Torsional levels of ethyl isothiocyanate

Let φ be the C–C–N–C dihedral angle of ethyl isothiocyanate (SMILES CCN=C=S). In cm⁻¹, on 2π-periodic functions,

H = −(d/dφ)F(d/dφ) + V, F = 29 + 2.5 cos φ + 8.9 cos 2φ + 0.8 cos 3φ + 1.6 cos 4φ,
V = 28 − 29 cos φ − cos 2φ + cos 3φ + cos 4φ.

V was fitted to MP2/def2-TZVP energies along a relaxed scan (rms error under 0.5 cm⁻¹ before rounding), and F to the inverse reduced moment of inertia; the rounded numbers define H. Let E₀ < E₁ < … be the levels whose states are even in φ. Bound the ground level E₀ and the spacings above it, and find what they prove about the shape of ethyl isothiocyanate. All claims are about this model, not about experiment.

Bounds, including derived ones, the tabulated min U and any figure marked "at least", are rounded outwards (lower ones down, upper ones up). Percentages come from the printed numbers.

Between 0° and 180°, V peaks at 180° (56.0). The well at 0° has V = 0.00 and V″ = 8.0000, so its harmonic quantum is √(2·42.800·8.0000) = 26.17 and its harmonic ground level 13.09.

For any S(φ), Barta's inequality with exp S gives E₀ ≥ min U, where U = V − (FS′)′ − FS′². A cosine series S makes U a polynomial in cos φ, whose minimum is checked by Sturm's theorem.

S = 0.3 cos φ gives U ≈ 26.9 − 21.7 cos φ + 0.5 cos 2φ + 4.3 cos 3φ + 1.6 cos 4φ + 1.2 cos 5φ + 0.04 cos 6φ, with the minima 5.5 at 39° and 45 at 180°.

S = 0.767 cos φ − 0.117 cos 2φ gives a U with the minima 11.17 at 34° and 11.29 at 180°.

S = 0.9427 cos φ − 0.0989 cos 2φ − 0.0223 cos 3φ gives a U with the minima 14.826 at 0°, 14.823 at 48°, 14.830 at 104° and 14.819 at 180°.

cosines in S | best min U found | distance to the upper bound 15.733851, relative to the zero-point energy 15.7 | time
1 | 5.5 | 65% | 60 ms
2 | 11.1 | 30% | 100 ms
3 | 14.81 | 5.9% | 100 ms
4 | 14.82 | 5.8% | 200 ms
6 | 15.56 | 1.1% | 300 ms
8 | 15.707 | 0.17% | 500 ms
12 | 15.7325 | 0.0086% | 0.96 s

Excited levels need another argument. Keep cos mφ for m ≤ M. Within the omitted waves H ≥ 21.6m², and only the first 4 of them couple back, so a finite matrix bounds every level from below. That floor passes E₁ only from m ≈ √(62.09/21.6) = 1.7. The upper ends are Ritz values, and the results after this table use M = 14. Rows that would repeat the one above are left out.

M | E₀ | E₁ | time
4 | [15.7332, 15.7360] | [62.0865, 62.0955] | 6 ms
6 | [15.73372, 15.73418] | [62.0881, 62.0898] | 8 ms
8 | [15.733848, 15.733855] | [62.088627, 62.088649] | 7 ms
10 | [15.733850, 15.733851] | [62.088634, 62.088636] | 9 ms
12 | [15.733850, 15.733851] | [62.088634, 62.088635] | 10 ms

In this table Barta's bound with 4 cosines is passed at M = 4. The lowest harmonic level, 13.09, is too low by at least 2.6.

With E₁ in [62.088634, 62.088635], the spacing E₁ − E₀ is 46.354 to 46.355. The same truncation works in the other sector, where the bounds are subtracted before rounding. Among sin mφ, the lowest level is 43.706 to 43.707 above E₀. E₀ is about 40.3 below the lowest peak, at 180°.

Gaps and ratios use the printed bounds unless stated. Intermediate decimals and uncertified values are each rounded from full precision, but the harmonic levels use the printed ones.